Two-electron density-matrix bounds for phosphinoacetylene (H₂PCCH), (6e, 6o)

The model geometry is Cs, with these bond lengths in Å: C1–C2 1.22; C2–P 1.77; C1–H1 1.07; P–H2, P–H3 1.41. Angles: C2–C1–H1 180°, C1–C2–P 180°, H2–P–C2 99°, H2–P–H3 95°. H is the Coulomb Hamiltonian of 6 electrons in the 6 natural orbitals of a ¹A′ CASSCF/cc-pVDZ solution, with 12 inner orbitals (10 a′, 2 a″) kept full. This finite model is defined by its integrals in double precision, and its lower bounds say nothing about the continuum.

Orbitals (Cs labels; main atomic weights):
1 (a′): σ(C2–P); P 3p 39%, C2 2s 28%, C2 2p 28%
2 (a′): π(C1–C2); C1 2p 51%, C2 2p 49%
3 (a″): π(C1–C2); C2 2p 51%, C1 2p 48%
4 (a″): π*(C1–C2); C1 2p 51%, C2 2p 47%
5 (a′): π*(C1–C2); C2 2p 49%, C1 2p 49%
6 (a′): σ*(C2–P); P 3p 47%, C2 2s 20%

The determinant Φ with occupations |222000⟩ lies at −418.1435 hartree. E is H's lowest singlet eigenvalue, in millihartree (mEh) from there, and −E will be called the correlation energy. How closely does each positivity condition bound E, and what does it forbid?

Energy bounds are rounded outwards (lower ones down, upper ones up). The gaps and percentages that follow come from the printed numbers, and are rounded down where marked ≥.

⟨H⟩ is linear in the one- and two-electron density matrices (the moments), so its minimum under conditions that every state obeys is a lower bound, here certified in interval arithmetic. The minimizing moments are called the optimum. With annihilators a, occupations n = a†a and their total N, ⟨B†B⟩ ≥ 0 for any linear combination B of monomials aa (D), a†a† (Q) or a†a (G). For aaa (T1) or a†aa (T2), the three-electron terms cancel in ⟨B†B + BB†⟩ ≥ 0. The moments are spin-invariant, and obey the sum rules ⟨X(N − 6)⟩ = ⟨XS_z⟩ = 0 for X = 1 or a†a. So the 6 electrons form 6 singlet and 9 triplet pairs, as do the 6 holes. The 204 distinct moments fill blocks of these sizes.
operators | A′ | A″
D, Q, spin 0 | 13 | 8
D, Q, spin 1 | 7 | 8
G, spin 0 | 20 | 16
G, spin 1 | 20 | 16
T1, spin 1/2 | 36 | 34
T1, spin 3/2 | 8 | 12
T2, spin 1/2 | 112 | 104
T2, spin 3/2 | 44 | 46

H couples Φ by V = 211 mEh to a function with occupations |211110⟩ that lies Δ = 1035 above it, so those two alone reach about Δ/2 − √(V² + Δ²/4) = −41. Full CI (95 ¹A′ functions) gives a state Ψ with the leading weights |222000⟩ 0.929, |211110⟩ 0.022, |220200⟩ 0.017, |202020⟩ 0.017, |022002⟩ 0.0059, |121101⟩ 0.0026 and occupations 1.980, 1.937, 1.936, 0.065, 0.063, 0.019. Ψ proves E ≤ −90.691 and is numerically exact, so a lower bound's gap to that is its own slack. Among cheaper upper bounds, CISD (31 functions) gives −85.7, CISDT (64 functions) gives −85.9 and CISDTQ (89 functions) gives −90.619.

In the ladder, Pauli caps each spin orbital at one electron. An eigenvalue is the least value of a condition's mean square over B with coefficients of norm 1, and the last column has those below −10⁻⁵ of the next two conditions, at each optimum.
conditions | E ≥ | gap | gap over −E | seconds | eigenvalues
D | −1682 | 1591.309 | 1755% | 0.04 | Q −2.0, G −6.0
D+Pauli | −1124 | 1033.309 | 1139% | 0.04 | Q −1.0, G −2.8
DQ | −397 | 306.309 | 338% | 0.06 | G −1.0, T1 −0.26
DG | −102.87 | 12.179 | 13% | 0.07 | Q −0.044, T1 −0.043
DQG | −97.38 | 6.689 | 7.4% | 0.1 | T1 −0.0054, T2 −0.0075
DQG+T1 | −93.18 | 2.489 | 2.7% | 0.2 | T2 −0.0021
DQG+T2 | −91.410 | 0.719 | 0.79% | 0.8 | –
DQG+T1+T2 | −91.410 | 0.719 | 0.79% | 0.8 | –

D alone lets orbital 1 [σ(C2–P)] hold 2.87 electrons, and Pauli closes 35% of the D gap.

The D+Pauli optimum violates Q, for example on orbital 1 [σ(C2–P)]. For B = a†₁↑a†₁↓, B†B = (1−n₁↑)(1−n₁↓) = 1 − n₁↑ − n₁↓ + n₁↑n₁↓ has the mean 0.007 in Ψ, but −0.918 in that optimum. In all, Q closes 70% of the D+Pauli gap. Imposing this inequality alone gives E ≥ −812, or 43% of the gain from Q.

The DQ optimum violates G, for example on orbitals 1 [σ(C2–P)], 2, 3 [π(C1–C2)], 4, 5 [π*(C1–C2)] and 6 [σ*(C2–P)]. Take B₁ = a†₅↓a₂↓, B₂ = a†₃↓a₄↓ and B₃ = a†₁↑a₆↑.
rounded mean of | Ψ | DQ
B₁†B₁ = n₂↓(1−n₅↓) = n₂↓ − n₂↓n₅↓ | 0.967 | 0.873
B₂†B₂ = (1−n₃↓)n₄↓ = n₄↓ − n₃↓n₄↓ | 0.030 | 0.127
B₃†B₃ = (1−n₁↑)n₆↑ = n₆↑ − n₁↑n₆↑ | 0.008 | 0.072
B₁†B₂ = a†₂↓a₅↓a†₃↓a₄↓ = −a†₂↓a†₃↓a₅↓a₄↓ | −0.055 | −0.333
B₁†B₃ = a†₂↓a₅↓a†₁↑a₆↑ = −a†₁↑a†₂↓a₆↑a₅↓ | −0.030 | −0.260
B₂†B₃ = a†₄↓a₃↓a†₁↑a₆↑ = −a†₁↑a†₄↓a₆↑a₃↓ | 0.004 | −0.018
For B = B₁ + 2B₂ + 2B₃, the last column gives ⟨B†B⟩ = 0.873 + 4×0.127 + 4×0.072 − 4×0.333 − 4×0.260 − 8×0.018 = −0.847, against 0.811 in Ψ. In all, G closes 98% of the DQ gap. Imposing this 3×3 block alone gives E ≥ −370, or 9.0% of the gain from G.

The DG optimum violates Q, for example on orbitals 1 [σ(C2–P)], 3 [π(C1–C2)] and 4 [π*(C1–C2)]. Take B₁ = a†₄↑a†₄↓, B₂ = a†₃↑a†₃↓ and B₃ = a†₁↑a†₁↓.
rounded mean of | Ψ | DG
B₁†B₁ = (1−n₄↑)(1−n₄↓) = 1 − n₄↑ − n₄↓ + n₄↑n₄↓ | 0.955 | 0.955
B₂†B₂ = (1−n₃↑)(1−n₃↓) = 1 − n₃↑ − n₃↓ + n₃↑n₃↓ | 0.019 | 0.020
B₃†B₃ = (1−n₁↑)(1−n₁↓) = 1 − n₁↑ − n₁↓ + n₁↑n₁↓ | 0.007 | 0.010
B₁†B₂ = a₄↓a₄↑a†₃↑a†₃↓ = a†₃↑a†₃↓a₄↓a₄↑ | −0.133 | −0.148
B₁†B₃ = a₄↓a₄↑a†₁↑a†₁↓ = a†₁↑a†₁↓a₄↓a₄↑ | −0.021 | −0.079
B₂†B₃ = a₃↓a₃↑a†₁↑a†₁↓ = a†₁↑a†₁↓a₃↓a₃↑ | 0.004 | −0.007
For B = B₁ + 3B₂ + 3B₃, the last column gives ⟨B†B⟩ = 0.955 + 9×0.020 + 9×0.010 − 6×0.148 − 6×0.079 − 18×0.007 = −0.263, against 0.337 in Ψ. In all, Q closes 45% of the DG gap. Imposing this 3×3 block alone gives E ≥ −101.92, or 17% of the gain from Q. All of Q on these 3 orbitals gives E ≥ −101.81, or 19% of that gain.

The DQG optimum violates T1, for example on orbitals 1 [σ(C2–P)], 2 [π(C1–C2)], 5 [π*(C1–C2)] and 6 [σ*(C2–P)]. Take B₁ = a₆↓a₆↑a₂↑ and B₂ = a₆↓a₅↑a₁↑ (braces are anticommutators).
rounded mean of | Ψ | DQG
{B₁†, B₁} = n₂↑n₆↑n₆↓ + (1−n₂↑)(1−n₆↑)(1−n₆↓) = 1 − n₂↑ − n₆↑ − n₆↓ + n₂↑n₆↑ + n₂↑n₆↓ + n₆↑n₆↓ | 0.0356 | 0.0394
{B₂†, B₂} = n₁↑n₅↑n₆↓ + (1−n₁↑)(1−n₅↑)(1−n₆↓) | 0.0031 | 0.0005
{B₁†, B₂} = [n₆↓ + (1−n₆↓)]a†₂↑a†₆↑a₅↑a₁↑ = a†₂↑a†₆↑a₅↑a₁↑ | −0.0091 | −0.0102
In the last column the cross term's size exceeds the Cauchy–Schwarz limit √(0.0394×0.0005) = 0.0044. For B = B₁ + 3B₂, ⟨B†B + BB†⟩ = 0.0394 + 9×0.0005 − 6×0.0102 = −0.0173, against 0.0089 in Ψ. In all, T1 closes 63% of the DQG gap. Imposing this 2×2 block alone gives E ≥ −97.21, or 4.0% of the gain from T1. All of T1 on these 4 orbitals gives E ≥ −96.00, or 33% of that gain.

The DQG optimum violates T2, for example on orbitals 1 [σ(C2–P)], 3 [π(C1–C2)], 4 [π*(C1–C2)] and 6 [σ*(C2–P)]. Take B₁ = a†₄↓a₆↓a₆↑ and B₂ = a†₃↓a₆↑a₁↓.
rounded mean of | Ψ | DQG
{B₁†, B₁} = (1−n₄↓)n₆↑n₆↓ + n₄↓(1−n₆↑)(1−n₆↓) = n₄↓ − n₄↓n₆↑ − n₄↓n₆↓ + n₆↑n₆↓ | 0.0367 | 0.0398
{B₂†, B₂} = n₁↓(1−n₃↓)n₆↑ + (1−n₁↓)n₃↓(1−n₆↑) | 0.0037 | 0.0001
{B₁†, B₂} = −[n₆↑ + (1−n₆↑)]a†₃↓a†₆↓a₄↓a₁↓ = −a†₃↓a†₆↓a₄↓a₁↓ | 0.0092 | 0.0102
In the last column the cross term's size exceeds the Cauchy–Schwarz limit √(0.0398×0.0001) = 0.0020. For B = B₁ − 3B₂, ⟨B†B + BB†⟩ = 0.0398 + 9×0.0001 − 6×0.0102 = −0.0205, against 0.0148 in Ψ. In all, T2 closes 89% of the DQG gap. Imposing this 2×2 block alone gives E ≥ −97.22, or 2.7% of the gain from T2. All of T2 on these 4 orbitals gives E ≥ −95.39, or 33% of that gain.

The DQG+T1 optimum violates T2, for example on orbitals 1 [σ(C2–P)], 2, 3 [π(C1–C2)] and 4, 5 [π*(C1–C2)]. Take B₁ = a†₄↓a₅↑a₃↑, B₂ = a†₃↓a₃↑a₂↑ and B₃ = a†₁↓a₂↑a₁↑, with {B₁†, B₃} = 0.
rounded mean of | Ψ | DQG+T1
{B₁†, B₁} = n₃↑(1−n₄↓)n₅↑ + (1−n₃↑)n₄↓(1−n₅↑) = n₄↓ − n₃↑n₄↓ + n₃↑n₅↑ − n₄↓n₅↑ | 0.03657 | 0.03918
{B₂†, B₂} = n₂↑n₃↑(1−n₃↓) + (1−n₂↑)(1−n₃↑)n₃↓ | 0.00732 | 0.00829
{B₃†, B₃} = n₁↑(1−n₁↓)n₂↑ + (1−n₁↑)n₁↓(1−n₂↑) | 0.00156 | 0.00145
{B₁†, B₂} = −[n₃↑ + (1−n₃↑)]a†₃↓a†₅↑a₄↓a₂↑ = −a†₃↓a†₅↑a₄↓a₂↑ | 0.01472 | 0.01654
{B₂†, B₃} = −[n₂↑ + (1−n₂↑)]a†₁↓a†₃↑a₃↓a₁↑ = −a†₁↓a†₃↑a₃↓a₁↑ | 0.00125 | 0.00149
For B = 2B₁ − 5B₂ + 5B₃, the last column gives ⟨B†B + BB†⟩ = 4×0.03918 + 25×0.00829 + 25×0.00145 − 20×0.01654 − 50×0.00149 = −0.00508, against 0.01138 in Ψ. In all, T2 closes 71% of the DQG+T1 gap. Imposing this 3×3 block alone gains next to nothing. All of T2 on these 5 orbitals gives E ≥ −93.05, or 7.3% of the gain from T2.

The optima's moments, here and above, are uncertified. In this selection, n with no arrow counts both spins, and S is an orbital's spin.
rounded mean of | Ψ | DQG+T1+T2 | DQG+T1 | DQG | DQ
n₁ | 1.980 | 1.980 | 1.979 | 1.976 | 1.855
n₂ | 1.937 | 1.936 | 1.933 | 1.930 | 1.746
n₃ | 1.936 | 1.935 | 1.932 | 1.929 | 1.746
n₄ | 0.065 | 0.066 | 0.069 | 0.072 | 0.254
n₅ | 0.063 | 0.065 | 0.067 | 0.070 | 0.254
n₆ | 0.019 | 0.019 | 0.020 | 0.024 | 0.145
a†₄↑a†₄↓a₃↓a₃↑ | −0.133 | −0.135 | −0.137 | −0.142 | −0.323
a†₅↑a†₅↓a₂↓a₂↑ | −0.132 | −0.133 | −0.135 | −0.140 | −0.319
a†₆↑a†₆↓a₁↓a₁↑ | −0.080 | −0.080 | −0.081 | −0.097 | −0.209
S₃·S₄ | −0.014 | −0.014 | −0.017 | −0.016 | 0.000
S₂·S₃ | −0.008 | −0.008 | −0.009 | −0.010 | 0.007

So −91.410 ≤ E ≤ −90.691. CISD provably holds at least 85.7/97.38 ≥ 88.0% of the correlation energy by DQG, and 85.7/91.410 ≥ 93.7% by DQG+T1+T2.